Density-matrix bounds for diphosphane (H₂PPH₂) as the orbital space grows

The model geometry is C2h, with these bond lengths in Å: P1–P2 2.25; P1–H1, P1–H2, P2–H3, P2–H4 1.43. Angle: H1–P1–P2 93°. Dihedrals: H2–P1–P2–H3 −88°, H1–P1–P2–H3 180°. H(M) is the Coulomb Hamiltonian of 10 electrons in the 5 highest filled orbitals of restricted Hartree–Fock/def2-SVP and the first M − 5 of their MP2 natural virtual orbitals, with 12 inner orbitals (5 ag, 1 bg, 1 au, 5 bu) kept full. This finite model is defined by its integrals in double precision, and its lower bounds say nothing about the continuum.

Orbitals (C2h labels; main atomic weights; outer means beyond the valence shells):
1 (au): mixed; P 3p 51%, H 1s 47%
2 (bg): σ(P–H); H 1s 59%, P 3p 39%
3 (ag): σ(P1–P2); P 3p 70%, H 1s 26%
4 (bu): π(P1–P2); P 3p 71%, P 3s 18%
5 (ag): mixed; P 3p 81%, P 3s 14%
6 (bu): σ*(P1–P2); P 3p 82%, H 1s 9%
7 (au): mixed; P 3p 47%, H 1s 46%
8 (bg): mixed; P 3p 58%, H 1s 34%
9 (ag): partly outer
10 (bu), 11 (au): outer P d

E(M) is its lowest singlet eigenvalue, in millihartree (mEh) from the Hartree–Fock determinant Φ, at −683.5764 hartree. How tight are the lower bounds at M = 6, 7, 8, 9, 10 and 11, and does a bound for one space hold in the next?

Energy bounds are rounded outwards (lower ones down, upper ones up), and the tabulated MP2, CCSD and CCSD(T) energies towards E. The gaps and percentages that follow come from the printed numbers, and are rounded up where marked ≤.

⟨H⟩ is linear in the one- and two-electron density matrices (the moments), so its minimum under conditions that every state obeys is a lower bound, here certified in interval arithmetic. The minimizing moments are called the optimum. With annihilators a, occupations n = a†a and their total N, ⟨B†B⟩ ≥ 0 for any linear combination B of monomials aa (D), a†a† (Q) or a†a (G). For aaa (T1) or a†aa (T2), the three-electron terms cancel in ⟨B†B + BB†⟩ ≥ 0. The moments are spin-invariant, and obey the sum rules ⟨X(N − 10)⟩ = ⟨XS_z⟩ = 0 for X = 1 or a†a.

The MP2 occupations of orbitals 6 to 11 are 0.025, 0.019, 0.018, 0.013, 0.010, 0.0092. Full CI gives the trial states Ψ, which are numerically exact.
M | determinants | totally symmetric singlet functions | distinct moments | E ≤
6 | C(6,5)² = 36 | 8 | 117 | −10.3083
7 | C(7,5)² = 441 | 58 | 197 | −17.4188
8 | C(8,5)² = 3,136 | 312 | 316 | −36.5375
9 | C(9,5)² = 15,876 | 1,368 | 486 | −51.077
10 | C(10,5)² = 63,504 | 4,936 | 719 | −62.650
11 | C(11,5)² = 213,444 | 15,396 | 1,027 | −74.948

Lower bounds, each with its gap over the correlation energy −E(M) and its seconds:
M | DQ | DQG | DQG+T1 | DQG+T1+T2
6 | −10.3084 (≤ 0.00098%, 0.06) | −10.3084 (≤ 0.00098%, 0.1) | −10.3084 (≤ 0.00098%, 0.2) | −10.3084 (≤ 0.00098%, 0.6)
7 | −27.20 (56%, 0.09) | −18.642 (7.0%, 0.2) | −18.458 (6.0%, 0.4) | −17.4355 (0.096%, 1.6)
8 | −121.4 (232%, 0.1) | −43.10 (18%, 0.3) | −39.45 (8.0%, 0.7) | −36.6366 (0.27%, 2.4)
9 | −350 (585%, 0.2) | −63.88 (25%, 0.3) | −55.54 (8.7%, 0.9) | −51.291 (0.42%, 5.9)
10 | −645 (930%, 0.5) | −81.67 (30%, 0.8) | −70.35 (12%, 2.5) | −63.008 (0.57%, 18)
11 | −810 (981%, 0.8) | −100.6 (34%, 1.3) | −85.72 (14%, 4.7) | −75.457 (0.68%, 36)
At M = 6 there are only two holes, for which Q is exact.

At M = 7 (moments are uncertified), the DQG optimum violates T2, for example on orbitals 2 [σ(P–H)], 3 [σ(P1–P2)], 5 [mixed], 6 [σ*(P1–P2)] and 7 [mixed]. Take B₁ = a†₇↓a₅↑a₂↑, B₂ = a†₅↓a₆↑a₃↑ and B₃ = a†₃↓a₆↑a₅↑, with {B₁†, B₂} = 0 (braces are anticommutators).
rounded mean of | Ψ | DQG
{B₁†, B₁} = n₂↑n₅↑(1−n₇↓) + (1−n₂↑)(1−n₅↑)n₇↓ = n₇↓ + n₂↑n₅↑ − n₂↑n₇↓ − n₅↑n₇↓ | 0.98659 | 0.98739
{B₂†, B₂} = n₃↑(1−n₅↓)n₆↑ + (1−n₃↑)n₅↓(1−n₆↑) | 0.00749 | 0.00691
{B₃†, B₃} = (1−n₃↓)n₅↑n₆↑ + n₃↓(1−n₅↑)(1−n₆↑) | 0.00335 | 0.00360
{B₁†, B₃} = [n₅↑ + (1−n₅↑)]a†₂↑a†₃↓a₇↓a₆↑ = a†₂↑a†₃↓a₇↓a₆↑ | 0.01588 | 0.02002
{B₂†, B₃} = −[n₆↑ + (1−n₆↑)]a†₃↑a†₃↓a₅↓a₅↑ = −a†₃↑a†₃↓a₅↓a₅↑ | −0.00470 | −0.00505
For B = B₁ − 21B₂ − 30B₃, the last column gives ⟨B†B + BB†⟩ = 0.98739 + 441×0.00691 + 900×0.00360 − 60×0.02002 − 1260×0.00505 = −0.28950, against 0.42988 in Ψ. Alone, this 3×3 block gives E ≥ −18.617, closing 2.0% of the gap.

At M = 8, the DQG optimum violates T1, for example on orbitals 4 [π(P1–P2)], 5 [mixed], 6 [σ*(P1–P2)] and 7, 8 [mixed]. Take B₁ = a₇↑a₆↑a₄↓ and B₂ = a₈↑a₆↑a₅↓.
rounded mean of | Ψ | DQG
{B₁†, B₁} = n₄↓n₆↑n₇↑ + (1−n₄↓)(1−n₆↑)(1−n₇↑) = 1 − n₄↓ − n₆↑ − n₇↑ + n₄↓n₆↑ + n₄↓n₇↑ + n₆↑n₇↑ | 0.0036 | 0.0028
{B₂†, B₂} = n₅↓n₆↑n₈↑ + (1−n₅↓)(1−n₆↑)(1−n₈↑) | 0.0027 | 0.0005
{B₁†, B₂} = [n₆↑ + (1−n₆↑)]a†₄↓a†₇↑a₈↑a₅↓ = a†₄↓a†₇↑a₈↑a₅↓ | −0.0027 | −0.0027
In the last column the cross term's size exceeds the Cauchy–Schwarz limit √(0.0028×0.0005) = 0.0012. For B = B₁ + B₂, ⟨B†B + BB†⟩ = 0.0028 + 0.0005 − 2×0.0027 = −0.0021, against 0.0009 in Ψ. Alone, this 2×2 block gives E ≥ −43.07, closing 0.5% of the gap.

At M = 8, the DQG optimum violates T2, for example on orbitals 4 [π(P1–P2)] and 5, 7, 8 [mixed]. Take B₁ = a†₈↓a₈↑a₄↑ and B₂ = a†₇↓a₈↑a₅↑.
rounded mean of | Ψ | DQG
{B₁†, B₁} = n₄↑n₈↑(1−n₈↓) + (1−n₄↑)(1−n₈↑)n₈↓ = n₈↓ + n₄↑n₈↑ − n₄↑n₈↓ − n₈↑n₈↓ | 0.0058 | 0.0030
{B₂†, B₂} = n₅↑(1−n₇↓)n₈↑ + (1−n₅↑)n₇↓(1−n₈↑) | 0.0062 | 0.0000
{B₁†, B₂} = −[n₈↑ + (1−n₈↑)]a†₄↑a†₇↓a₈↓a₅↑ = −a†₄↑a†₇↓a₈↓a₅↑ | 0.0027 | 0.0027
In the last column B₂ has a mean square of about zero, which by Cauchy–Schwarz leaves no room for such a cross term. For B = B₁ − B₂, ⟨B†B + BB†⟩ = 0.0030 + 0.0000 − 2×0.0027 = −0.0024, against 0.0066 in Ψ. Alone, this 2×2 block gives E ≥ −43.08, closing 0.3% of the gap.

At M = 9, the DQG optimum violates T1, for example on orbitals 3 [σ(P1–P2)], 5 [mixed], 6 [σ*(P1–P2)] and 9 [partly outer]. Take B₁ = a₉↑a₆↑a₅↑ and B₂ = a₉↑a₆↑a₃↑.
rounded mean of | Ψ | DQG
{B₁†, B₁} = n₅↑n₆↑n₉↑ + (1−n₅↑)(1−n₆↑)(1−n₉↑) = 1 − n₅↑ − n₆↑ − n₉↑ + n₅↑n₆↑ + n₅↑n₉↑ + n₆↑n₉↑ | 0.0057 | 0.0026
{B₂†, B₂} = n₃↑n₆↑n₉↑ + (1−n₃↑)(1−n₆↑)(1−n₉↑) | 0.0041 | 0.0022
{B₁†, B₂} = [n₆↑n₉↑ − (1−n₆↑)(1−n₉↑)]a†₅↑a₃↑ = −(1 − n₆↑ − n₉↑)a†₅↑a₃↑ | 0.0043 | 0.0057
In the last column the cross term's size exceeds the Cauchy–Schwarz limit √(0.0026×0.0022) = 0.0024. For B = B₁ − B₂, ⟨B†B + BB†⟩ = 0.0026 + 0.0022 − 2×0.0057 = −0.0066, against 0.0012 in Ψ. Alone, this 2×2 block gives E ≥ −63.61, closing 2.1% of the gap.

The best bounds enclose the fall in E at each step. The last two columns name the first trial state that lies below the smaller space's lower bound.
step | at least | at most | undercuts DQG | undercuts DQ
6 → 7 | −10.3084 − (−17.4188) = 7.1104 | −10.3083 − (−17.4355) = 7.1272 | M = 7 | M = 7
7 → 8 | −17.4355 − (−36.5375) = 19.102 | −17.4188 − (−36.6366) = 19.2178 | M = 8 | M = 8
8 → 9 | −36.6366 − (−51.077) = 14.4404 | −36.5375 − (−51.291) = 14.7535 | M = 9 | none here
9 → 10 | −51.291 − (−62.650) = 11.359 | −51.077 − (−63.008) = 11.931 | M = 11 | none here
10 → 11 | −63.008 − (−74.948) = 11.94 | −62.650 − (−75.457) = 12.807 | none here | none here
So a bound does not carry over: the best one for M = 6, 7, 8, 9 or 10 is provably false in the next space.

Floating-point approximations, and the side of E(M) on which the bounds put them:
M | MP2 | CCSD | CCSD(T)
6 | −6.8 above | −10.3083 undecided | −10.3083 undecided
7 | −12.2 above | −17.355 above | −17.4092 above
8 | −24.6 above | −36.434 above | −36.504 above
9 | −34.7 above | −50.880 above | −51.008 above
10 | −45.3 above | −62.22 above | −62.514 above
11 | −56.6 above | −74.30 above | −74.758 above
With all 39 virtual orbitals, MP2 gives −158.2.